A donor near a hard surface in a strong magnetic field

A unit charge sits at the origin, and the electron is kept to 0.5 < z by a hard wall, with no image forces. In effective atomic units the nonrelativistic electron has H = ½(p + A)² − 10 − 1/r, with A = 10(−y, x, 0), so B = 20, and the lowest Landau level is at 0. In the 3D continuum, enclose E, the second level with L_z = 0.

Bounds, including those on constants and percentages, are rounded outwards (lower ones down, upper ones up), as are the least and greatest depths. Gaps and percentages come from the printed numbers.

Since 1/r ≤ 1/z, one-dimensional hydrogen gives E ≥ −1/8.

The Landau level n costs 20n. Let Vₙ(z) be the attraction's element between levels 0 and n. A unit charge at the origin has V₀ = √10·g, with ζ = √10·|z| and g = √π exp(ζ²) erfc ζ. That peaks at √(10π) ≤ 5.61, where (Vₙ/V₀)² = 1/4, 9/64 and 25/256 for n = 1, 2, 3, and falls as 1/|z| − 0.05/|z|³. On n ≥ 1, a computed matrix norm gives 1/r ≤ 1.61n√B, so the attraction uses at most 1.61/√20 ≤ 0.37 of those levels' cost. Completing the square on them puts E between the second levels of the 1D wells V₀ and
  W = V₀ + Y/0.63,  Y = Σ Vₙχₙ over all n ≥ 1.
Freezing z gives χₙ = Vₙ/(20n), and Schur's test allows the smoothed χₙ = (20n + ½p_z²)⁻¹Vₙ, taken on the whole line. The table's Y is summed from unrounded Vₙ.
z | axial attraction | V₀ | V₁ | V₂ | frozen Y | smoothed Y
0.5 | 2.00 | 1.73 | 0.192 | 0.048 | 0.0019 | 0.0030
0.575 | 1.74 | 1.55 | 0.144 | 0.031 | 0.0011 | 0.0017
0.65 | 1.54 | 1.40 | 0.110 | 0.021 | 6.2e-4 | 9.8e-4
0.8 | 1.25 | 1.17 | 0.0679 | 0.0099 | 2.3e-4 | 3.5e-4
1.1 | 0.909 | 0.875 | 0.0304 | 0.0028 | 4.6e-5 | 6.1e-5
2 | 0.500 | 0.494 | 0.00582 | 2.0e-4 | 1.7e-6 | 1.8e-6
6.5 | 0.154 | 0.154 | 1.81e-4 | 6.4e-7 | 1.6e-9 | 1.6e-9

The nodes of u″ = −q²u, q² = 2(depth + ε), count the levels below ε. Take ε = −0.1024 with the frozen W's greatest depth in each step, and ε = −0.0666 with V₀'s least. Start from u(0.5) = 0, and carry q and u′/u unrounded.
z | greatest | q | final u′/u | least | q | final u′/u
0.5 to 1.1 | 1.74 | 1.81 | 0.954 | 0.874 | 1.27 | 1.33
1.1 to 1.4 | 0.877 | 1.24 | 0.358 | 0.696 | 1.12 | 0.663
1.4 to 1.7 | 0.699 | 1.09 | −0.0117 | 0.577 | 1.01 | 0.288
1.7 to 2.1 | 0.58 | 0.977 | −0.417 | 0.47 | 0.898 | −0.0442
2.1 to 2.5 | 0.472 | 0.860 | −0.877 | 0.396 | 0.812 | −0.323
2.5 to 4 | 0.398 | 0.769 | 1.66 (after a node) | 0.248 | 0.602 | −3.41
4 to 5.5 | 0.25 | 0.543 | 0.256 | 0.181 | 0.478 | 0.733 (after a node)
5.5 to 6.4 | 0.182 | 0.399 | 0.0854 | 0.156 | 0.423 | 0.333
6.4 to 7.2 | 0.157 | 0.330 | −0.00380 | 0.138 | 0.378 | 0.169
7.2 to 8.2 | 0.139 | 0.271 | −0.0791 | 0.121 | 0.330 | 0.0474
8.2 to 9.1 | 0.123 | 0.203 | −0.126 | 0.109 | 0.291 | −0.0294
9.1 to 10.2 | 0.11 | 0.123 | −0.166 | 0.0977 | 0.249 | −0.103
10.2 to 12 | 0.0981 | 0.0927i | −0.213 | 0.0831 | 0.182 | −0.204
12 to 14 | 0.0835 | 0.194i | −0.238 | 0.0713 | 0.0970 | −0.379
Beyond 14 the depths 0.0716 and 0 add a node if u′/u < −0.248 and −0.365. With 1 and 2 nodes, −0.1024 ≤ E ≤ −0.0666.

With fine steps, and χ₁ to χ_N smoothed and used in the trial f(z)(|0⟩ + Σχₙ|n⟩):
N | lower | upper | gap/binding | seconds
0 | −0.083217 | −0.083202 | 0.018% | 0.1
1 | −0.083217 | −0.083203 | 0.017% | 0.1
Relative gaps use the electron's binding energy at the best upper bound, 0.083203. The adiabatic approximation, which keeps V₀ alone, has its level between −0.083215 and −0.083202. So the fine steps account for a gap of at most 0.016%, and that approximation misses at most 0.019% of the binding. The binding energy is overstated 1.50 times by 1/r ≤ 1/z.

The adiabatic state has ⟨V₀⟩ ≈ 0.146, ⟨z⟩ ≈ 9.0 and √⟨z²⟩ ≈ 9.67 (uncertified), and rms distance from the axis √(2/20) ≈ 0.316.

Varying L_z:
L_z | lower | upper
0 | −0.083217 | −0.083203
−1 | −0.082362 | −0.082349
−2 | −0.081581 | −0.081567
−3 | −0.080859 | −0.080846
−4 | −0.080189 | −0.080176
−5 | −0.079562 | −0.079550